Bosons at fillings 1/2, 3 and 6 of the lowest Landau level, above a metal gate

Spinless bosons on the infinite plane are confined to the lowest Landau level, with ν particles per flux quantum. Lengths are in magnetic lengths. A metal plane at distance 3 gives each charge an opposite image. The pair potential is v(r) = 1/r − 1/√(r² + 36), with transform v̂(k) = 2π(1 − exp(−6k))/k. We bound ε, the least interaction energy per particle less the uniform mean field, in this projected model.

Bounds are rounded outwards: lower ones and their terms down, and upper ones (the trial states' energies) up. Gaps and percentages come from the printed numbers.

The guiding centres Rⱼ have a structure factor s = ⟨|Σⱼ exp(ik·Rⱼ)|²⟩/N ≥ 0, averaged over angles and without the mean density's peak. Write x = k² and [f] = ∫s f exp(−x/2) dx. A particle has on average aₘ = 2ν − 2(−1)ᵐ + [Lₘ] ≥ 0 partners of relative angular momentum m, with Laguerre's Lₘ(x). The statistics make aₘ = 0 for odd m. With U = v̂/(4π), ε = ε₀ + [U]/2, where ε₀ = −½∫U exp(−x/2) dx = −0.5455, rounded down. Since s ≥ 0, any W ≤ U has [W] ≤ [U]. A certificate is a W whose moment the constraints bound from below. Interval arithmetic proves each inequality for all x > 0.

ν = 1/2.
W = 0.344L₀ + 0.032L₁ = 0.376 − 0.032x ≤ U

x | 0.5 | 1 | 2 | 4 | 7 | 10 | 15
U | 0.6969 | 0.4988 | 0.3535 | 0.2500 | 0.1890 | 0.1581 | 0.1291
W | 0.3600 | 0.3440 | 0.3120 | 0.2480 | 0.1520 | 0.0560 | −0.1040

So [W] = 0.624 − 0.752ν + 0.344a₀, and ε ≥ −0.5455 + 0.1240 = −0.4215.

ν = 3.
W = −0.034L₁ + 0.006L₃ = −0.028 + 0.016x + 0.018x²/2 − 0.006x³/6 ≤ U

x | 0.5 | 1 | 2 | 4 | 7.4 | 10 | 15
U | 0.6969 | 0.4988 | 0.3535 | 0.2500 | 0.1838 | 0.1581 | 0.1291
W | −0.0179 | −0.0040 | 0.0320 | 0.1160 | 0.1780 | 0.0320 | −1.138

So [W] = 0.056 + 0.056ν, and ε ≥ −0.5455 + 0.1120 = −0.4335.

ν = 6. Use the same certificate.

So [W] = 0.056 + 0.056ν, and ε ≥ −0.5455 + 0.1960 = −0.3495.

From above, a condensate with one vortex in each cell of area 2π has ε = νΣU(G²) exp(−G²/2), over nonzero reciprocal vectors. The triangular lattice's first shells, of six each, have G² = 4π/√3 times 1, 3 and 4, where U = 0.1856, 0.1072 and 0.09281. The table sums all shells, unrounded.

State | ν = 1/2 | ν = 3 | ν = 6
triangular vortex lattice | 0.015 | 0.089 | 0.178
square vortex lattice | 0.018 | 0.107 | 0.214

Optimized lower bounds follow, first from the pair constraints up to a given m, and last with one group of them left out.

Constraints | ν = 1/2 | ν = 3 | ν = 6 | Time
s ≥ 0 alone | −0.546 | −0.546 | −0.546 | –
m ≤ 1 | −0.421 | −0.546 | −0.546 | 0.02 s
m ≤ 3 | −0.421 | −0.430 | −0.344 | 0.03 s
m ≤ 5 | −0.418 | −0.420 | −0.332 | 0.04 s
m ≤ 7 | −0.417 | −0.420 | −0.332 | 0.04 s
m ≤ 11 | −0.417 | −0.418 | −0.330 | 0.07 s
m ≤ 15 | −0.417 | −0.418 | −0.329 | 0.08 s
m ≤ 19 | −0.417 | −0.418 | −0.329 | 0.09 s
m ≤ 19 without the statistics' zeros | −0.420 | −0.546 | −0.546 | –
m ≤ 19 without aₘ ≥ 0 | −0.502 | −0.428 | −0.339 | –

With gaps relative to |ε₀|:
At ν = 1/2, −0.417 ≤ ε ≤ 0.015 (79%).
At ν = 3, −0.418 ≤ ε ≤ 0.089 (93%).
At ν = 6, −0.329 ≤ ε ≤ 0.178 (93%).

The first amplitudes at the relaxations' optima are uncertified, and 0 means under 0.0005.

m | 0 | 2 | 4 | 6
pseudopotential Vₘ | 0.728 | 0.187 | 0.107 | 0.0737
ν = 1/2: aₘ with pair constraints | 0 | 1.58 | 5.18 | 0
in the best trial state | 1.16 | 3.07 | 0 | 4.29
ν = 3: aₘ with pair constraints | 5.35 | 19.71 | 0 | 20.59
in the best trial state | 6.96 | 18.39 | 0 | 25.71
ν = 6: aₘ with pair constraints | 12.30 | 38.12 | 0 | 46.07
in the best trial state | 13.92 | 36.79 | 0 | 51.43